Anticommutation bounds for the Kitaev–Ising model on an 11-site fragment of the face-centred cubic lattice

With Pauli matrices X, Y, Z on 11 sites, H is the sum of
−ZᵢZⱼ − XᵢXⱼ on i–j = 2–3, 4–8, 6–7, 9–10
−ZᵢZⱼ − YᵢYⱼ on i–j = 1–2, 4–9, 6–8, 10–11
−2ZᵢZⱼ on i–j = 2–4, 3–7, 5–6, 8–10, 9–11
Bound its lowest eigenvalue E₀.

Bounds, including those on the stars' eigenvalues, are rounded outwards (lower ones down, upper ones up). Percentages come from the printed bounds.

The 21 terms alone give E₀ ≥ −16×1 − 5×2 = −26. If strings P anticommute in pairs, (Σ cP)² = Σ c². Split H into such groups, and add up their minima:
  −Z₂Z₃ − Y₁Y₂ ≥ −√2
  −X₂X₃ − 2Z₃Z₇ ≥ −√5
  −X₄X₈ − Y₄Y₉ − 2Z₂Z₄ ≥ −√6
  −X₆X₇ − Y₆Y₈ − 2Z₅Z₆ ≥ −√6
  −X₉X₁₀ − Y₁₀Y₁₁ − 2Z₈Z₁₀ ≥ −√6
  the 8 terms left, one by one, ≥ −9
So E₀ ≥ −√2 − √5 − 7×1 − 3×√6 − 2 ≥ −19.999.

Halving some terms between two groups does better:
  −Z₂Z₃ − 0.5Y₁Y₂ ≥ −√1.25
  −0.5X₂X₃ − Z₁Z₂ ≥ −√1.25
  −0.5X₂X₃ − 0.5Y₁Y₂ − 2Z₂Z₄ ≥ −√4.5
  −Z₄Z₈ − 0.5Y₄Y₉ ≥ −√1.25
  −0.5X₄X₈ − Z₄Z₉ ≥ −√1.25
  −0.5X₄X₈ − Z₆Z₈ ≥ −√1.25
  −Z₆Z₇ − 0.5Y₆Y₈ ≥ −√1.25
  −0.5X₆X₇ − 0.5Y₆Y₈ − 2Z₅Z₆ ≥ −√4.5
  −0.5X₆X₇ − 2Z₃Z₇ ≥ −√4.25
  −Z₉Z₁₀ − 0.5Y₄Y₉ ≥ −√1.25
  −0.5X₉X₁₀ − 0.5Y₁₀Y₁₁ − 2Z₈Z₁₀ ≥ −√4.5
  −0.5X₉X₁₀ − 0.5Y₁₀Y₁₁ − 2Z₉Z₁₁ ≥ −√4.5
  −Z₁₀Z₁₁ ≥ −1
So E₀ ≥ −7×√1.25 − 4×√4.5 − √4.25 − 1 ≥ −19.374.

Or split H into stars, each with half of each of one site's bonds. Their lowest eigenvalues are at least −1 for {1,5}, −2.159 for {2,4,6,8,9,10} and −1.619 for {3,7,11}, so E₀ ≥ −19.811.

From above, take a stabilizer state with Z₂Z₃ = Z₄Z₈ = Z₆Z₇ = Z₉Z₁₀ = Z₁Z₂ = Z₄Z₉ = Z₆Z₈ = Z₁₀Z₁₁ = Z₂Z₄ = Z₅Z₆ = +1. Then Z₃Z₇ = Z₂Z₃·Z₄Z₈·Z₆Z₇·Z₆Z₈·Z₂Z₄ = +1, Z₈Z₁₀ = Z₄Z₈·Z₉Z₁₀·Z₄Z₉ = +1 and Z₉Z₁₁ = Z₉Z₁₀·Z₁₀Z₁₁ = +1. The other 8 terms average 0, as each anticommutes with one of these (X₂X₃ with Z₁Z₂, X₄X₈ with Z₄Z₉, X₆X₇ with Z₆Z₈, X₉X₁₀ with Z₄Z₉, Y₁Y₂ with Z₂Z₃, Y₄Y₉ with Z₄Z₈, Y₆Y₈ with Z₄Z₈, Y₁₀Y₁₁ with Z₉Z₁₀). So E₀ ≤ −5×2 − 8×1 = −18.

A Lanczos vector on 2048 states certifies E₀ ≤ −18.79415. Relative to that upper bound, the groups are 3.1% off, the stars 5.4% and the stabilizer state 4.2%. A moment bound minimizes ⟨H⟩ requiring only ⟨O†O⟩ ≥ 0, for O in the span of 1 and:
  the 33 single Paulis (103 moments after symmetry): no gain over −26
  the 21 terms, knowing only which anticommute (Lovász): E₀ ≥ −19.199, 2.2% off
  the terms, with their true products (192 moments): E₀ ≥ −19.176, 2.0% off
  + all strings on a site or bond (791 moments, 0.3 s): E₀ ≥ −18.897, 0.55% off
  + products of touching terms (1445 moments, 1 s): E₀ ≥ −18.79510, 0.0051% off
  + products of any two terms (4103 moments, 25 s): E₀ ≥ −18.79416, <0.001% off

Uncertified means of each type of term:
term | Lovász | last relaxation | a ground state
ZZ on 2–3, 4–8, 6–7, … | 0.950 | 0.967 | 0.967
XX | 0.268 | 0.181 | 0.181
ZZ on 1–2, 4–9, 6–8, … | 0.963 | 0.976 | 0.976
YY | 0.310 | 0.213 | 0.213
ZZ on 2–4, 3–7, 5–6, … | 0.924 | 0.944 | 0.944